Bounds on LiHe₃⁷⁺ (line with spacings R, 2R/3 and R, R = 1 bohr) carried over from other molecules

Two electrons move in the continuum around fixed nuclei: He(1), Li, He(2) and He(3) lie on a line in that order, with spacings R, 2R/3 and R, where R = 1. In atomic units Ĥ = h₁ + h₂ + 1/r₁₂, with h = −∇²/2 − 2/r_He(1) − 3/r_Li − 2/r_He(2) − 2/r_He(3). Energies omit the nuclear repulsion, 6/0.6667 + 4/1 + 6/1 + 4/1.6667 + 6/1.6667 + 4/2.6667 ≈ 26.50. The point group is C∞v, of whose rotations about the z axis only multiples of 45° are used to sort the states. How well do certified results for other charges and sizes bound the energy E of its lowest singlet and triplet, with no new integral?

Bounds are rounded outwards (lower ones down, upper ones up), with L/κ and its weighted sum rounded down and the cost of missing charge up. Percentages come from the printed numbers.

Let another molecule have the certified lower bound L, and fit on some of these centres when enlarged κ times. Scaling gives κT − ΣZ/r + 1/r₁₂ ≥ L/κ with its charges Z, where T is the kinetic energy. From a library of solved molecules of comparable charge and size, a linear program picks some, with weights w that use no more repulsion than Ĥ has (Σw ≤ 1), and leave a share t = 1 − Σwκ ≥ 0 of T. If charges totalling z are missing once w is rounded down, they and tT are bounded like a hydrogenic atom, which costs z²/t for singlets and 5z²/(8t) for triplets. Then E is at least Σ wL/κ less that cost. Each row names a molecule, its charges and the centres that it is put on, and κ is the first two centres' distance here over that in the molecule (rounded up if irrational).

singlets of diatomics | L | κ | Z at He(1) | Z at Li | Z at He(2) | Z at He(3) | L/κ | w
Li₂⁴⁺ (3, 3) on He(1), Li | −13.512 | 1/1.25 = 0.8 | 3 | 3 | 0 | 0 | −16.890 | 1/6
Li₂⁴⁺ (3, 3) on Li, He(2) | −13.512 | 0.666667/1.25 ≈ 8/15 | 0 | 3 | 3 | 0 | −25.335 | 1/6
C₂¹⁰⁺ (6, 6) on He(1), He(2) | −44.857 | 1.666667/1.25 ≈ 4/3 | 6 | 0 | 6 | 0 | −33.643 | 0.25
C₂¹⁰⁺ (6, 6) on Li, He(3) | −44.857 | 1.666667/1.25 ≈ 4/3 | 0 | 6 | 0 | 6 | −33.643 | 1/3
weighted sum |  | 1 | 2 | 3 | 2 | 2 | −26.6626 | 11/12

No charge is missing, so E ≥ −26.6626.

singlets of up to three centres | L | κ | Z at He(1) | Z at Li | Z at He(2) | Z at He(3) | L/κ | w
He₂H³⁺ (2, 1, 2) on Li, He(2), He(3) | −6.413 | 0.666667/1.25 ≈ 8/15 | 0 | 2 | 1 | 2 | −12.025 | 0.141
Li₂He⁶⁺ (3, 2, 3) on Li, He(2), He(3) | −14.731 | 0.666667/1 ≈ 2/3 | 0 | 3 | 2 | 3 | −22.097 | 0.02
Li₂He⁶⁺ (3, 2, 3) on He(2), Li, He(1) | −14.731 | 0.666667/1 ≈ 2/3 | 3 | 2 | 3 | 0 | −22.097 | 0.59
C₂¹⁰⁺ (6, 6) on He(1), He(3) | −44.857 | 2.666667/1.25 ≈ 32/15 | 6 | 0 | 0 | 6 | −21.027 | 0.03
N₂¹²⁺ (7, 7) on He(1), He(2) | −65.942 | 1.666667/0.8 ≈ 25/12 | 7 | 0 | 7 | 0 | −31.653 | 0.006
N₂¹²⁺ (7, 7) on Li, He(3) | −65.942 | 1.666667/0.8 ≈ 25/12 | 0 | 7 | 0 | 7 | −31.653 | 0.21
weighted sum |  | 7469/7500 | 1.992 | 2.992 | 1.993 | 1.992 | −22.6426 | 0.997

With z = 0.008 + 0.008 + 0.007 + 0.008 and t = 31/7500, E ≥ −22.6426 − 0.2325 = −22.8751.

singlets of up to four centres | L | κ | Z at He(1) | Z at Li | Z at He(2) | Z at He(3) | L/κ | w
HeH₃³⁺ (1, 2, 1, 1) on He(1), Li, He(2), He(3) | −7.010 | 1/1.5 = 2/3 | 1 | 2 | 1 | 1 | −10.515 | 0.2
Li₃He⁹⁺ (3, 3, 2, 3) on He(1), Li, He(2), He(3) | −23.283 | 1/1 = 1 | 3 | 3 | 2 | 3 | −23.283 | 0.6
BeLi⁵⁺ (4, 3) on Li, He(2) | −26.769 | 0.666667/0.5 ≈ 4/3 | 0 | 4 | 3 | 0 | −20.077 | 0.2
weighted sum |  | 1 | 2 | 3 | 2 | 2 | −20.0882 | 1

No charge is missing, so E ≥ −20.0882. From above, the library's best singlet trial function for this shape, that of HeH₃³⁺ (1, 2, 1, 1) on He(1), Li, He(2), He(3), with κ = 2/3, has T ≤ 3.391, 1/r₁₂ ≤ 1.034 and Σ1/r ≥ 1.256 at He(1), 3.531 at Li, 2.218 at He(2) and 0.893 at He(3), so E ≤ 3.391/(2/3)² + (1.034 − 2·1.256 − 3·3.531 − 2·2.218 − 2·0.893)/(2/3) ≤ −19.809.

triplets of diatomics | L | κ | Z at He(1) | Z at Li | Z at He(2) | Z at He(3) | L/κ | w
LiHe³⁺ (3, 2) on Li, He(3) | −7.841 | 1.666667/3 ≈ 5/9 | 0 | 3 | 0 | 2 | −14.114 | 0.5
C₂¹⁰⁺ (6, 6) on He(1), He(2) | −44.837 | 1.666667/1.25 ≈ 4/3 | 6 | 0 | 6 | 0 | −33.628 | 1/3
FC¹³⁺ (9, 6) on Li, He(3) | −72.637 | 1.666667/1 ≈ 5/3 | 0 | 9 | 0 | 6 | −43.583 | 1/6
weighted sum |  | 1 | 2 | 3 | 2 | 2 | −25.5302 | 1

No charge is missing, so E ≥ −25.5302.

triplets of up to three centres | L | κ | Z at He(1) | Z at Li | Z at He(2) | Z at He(3) | L/κ | w
He₂H³⁺ (2, 1, 2) on Li, He(2), He(3) | −6.375 | 0.666667/1.25 ≈ 8/15 | 0 | 2 | 1 | 2 | −11.954 | 0.198
Li₃⁷⁺ (3, 3, 3) on Li, He(2), He(3) | −19.172 | 0.666667/0.8 ≈ 5/6 | 0 | 3 | 3 | 3 | −23.007 | 0.1
Li₃⁷⁺ (3, 3, 3) on He(2), Li, He(1) | −19.172 | 0.666667/0.8 ≈ 5/6 | 3 | 3 | 3 | 0 | −23.007 | 0.5
C₂¹⁰⁺ (6, 6) on Li, He(3) | −49.728 | 1.666667/0.8 ≈ 25/12 | 0 | 6 | 0 | 6 | −23.870 | 0.023
C₂¹⁰⁺ (6, 6) on He(1), He(3) | −43.352 | 2.666667/1.5 ≈ 16/9 | 6 | 0 | 0 | 6 | −24.386 | 0.083
N₂¹²⁺ (7, 7) on Li, He(3) | −65.329 | 1.666667/0.8 ≈ 25/12 | 0 | 7 | 0 | 7 | −31.358 | 0.094
weighted sum |  | 179443/180000 | 1.998 | 2.992 | 1.998 | 1.99 | −21.6918 | 0.998

With z = 0.002 + 0.008 + 0.002 + 0.01 and t = 557/180000, E ≥ −21.6918 − 0.0978 = −21.7896.

triplets of up to four centres | L | κ | Z at He(1) | Z at Li | Z at He(2) | Z at He(3) | L/κ | w
HeH₃³⁺ (1, 2, 1, 1) on He(1), Li, He(2), He(3) | −6.059 | 1/1.5 = 2/3 | 1 | 2 | 1 | 1 | −9.089 | 0.191
LiHe₂H⁶⁺ (2, 3, 1, 2) on He(1), Li, He(2), He(3) | −12.994 | 1/1.25 = 0.8 | 2 | 3 | 1 | 2 | −16.243 | 0.332
Li₂He₂⁸⁺ (2, 3, 3, 2) on He(1), Li, He(2), He(3) | −21.495 | 1/1 = 1 | 2 | 3 | 3 | 2 | −21.495 | 0.14
Li₄¹⁰⁺ (3, 3, 3, 3) on He(1), Li, He(2), He(3) | −28.808 | 1/0.8 = 1.25 | 3 | 3 | 3 | 3 | −23.047 | 0.287
NBe⁹⁺ (7, 4) on Li, He(2) | −54.839 | 0.666667/0.3 ≈ 20/9 | 0 | 7 | 4 | 0 | −24.678 | 0.047
weighted sum |  | 179303/180000 | 1.996 | 2.988 | 1.992 | 1.996 | −17.9124 | 0.997

With z = 0.004 + 0.012 + 0.008 + 0.004 and t = 697/180000, E ≥ −17.9124 − 0.1266 = −18.0390. From above, the library's best triplet trial function for this shape, that of HeH₃³⁺ (1, 2, 1, 1) on He(1), Li, He(2), He(3), with κ = 2/3, has T ≤ 3.241, 1/r₁₂ ≤ 0.557 and Σ1/r ≥ 1.224 at He(1), 2.666 at Li, 2.056 at He(2) and 1.243 at He(3), so E ≤ 3.241/(2/3)² + (0.557 − 2·1.224 − 3·2.666 − 2·2.056 − 2·1.243)/(2/3) ≤ −17.438.

Solving this system directly shows the losses. In brackets is each bound's distance from the direct upper bound, relative to the ionization energy (the ion's ground energy, from a separate trial function, less this level's upper bound: −10.865 + 19.941 = 9.076 for ¹Σ⁺, −10.865 + 17.578 = 6.713 for ³Σ⁺):

spin | direct enclosure | direct, without electron repulsion | carried lower bounds | carried upper bound
singlet | [−19.941495, −19.941376] | −21.734 (20%) | −26.6626 (74%), −22.8751 (32%), −20.0882 (1.6%) | −19.809 (1.5%)
triplet | [−17.579021, −17.578252] | −18.520 (14%) | −25.5302 (118%), −21.7896 (63%), −18.0390 (6.9%) | −17.438 (2.1%)

The carried bounds alone put the triplet at least 1.7700 above the singlet.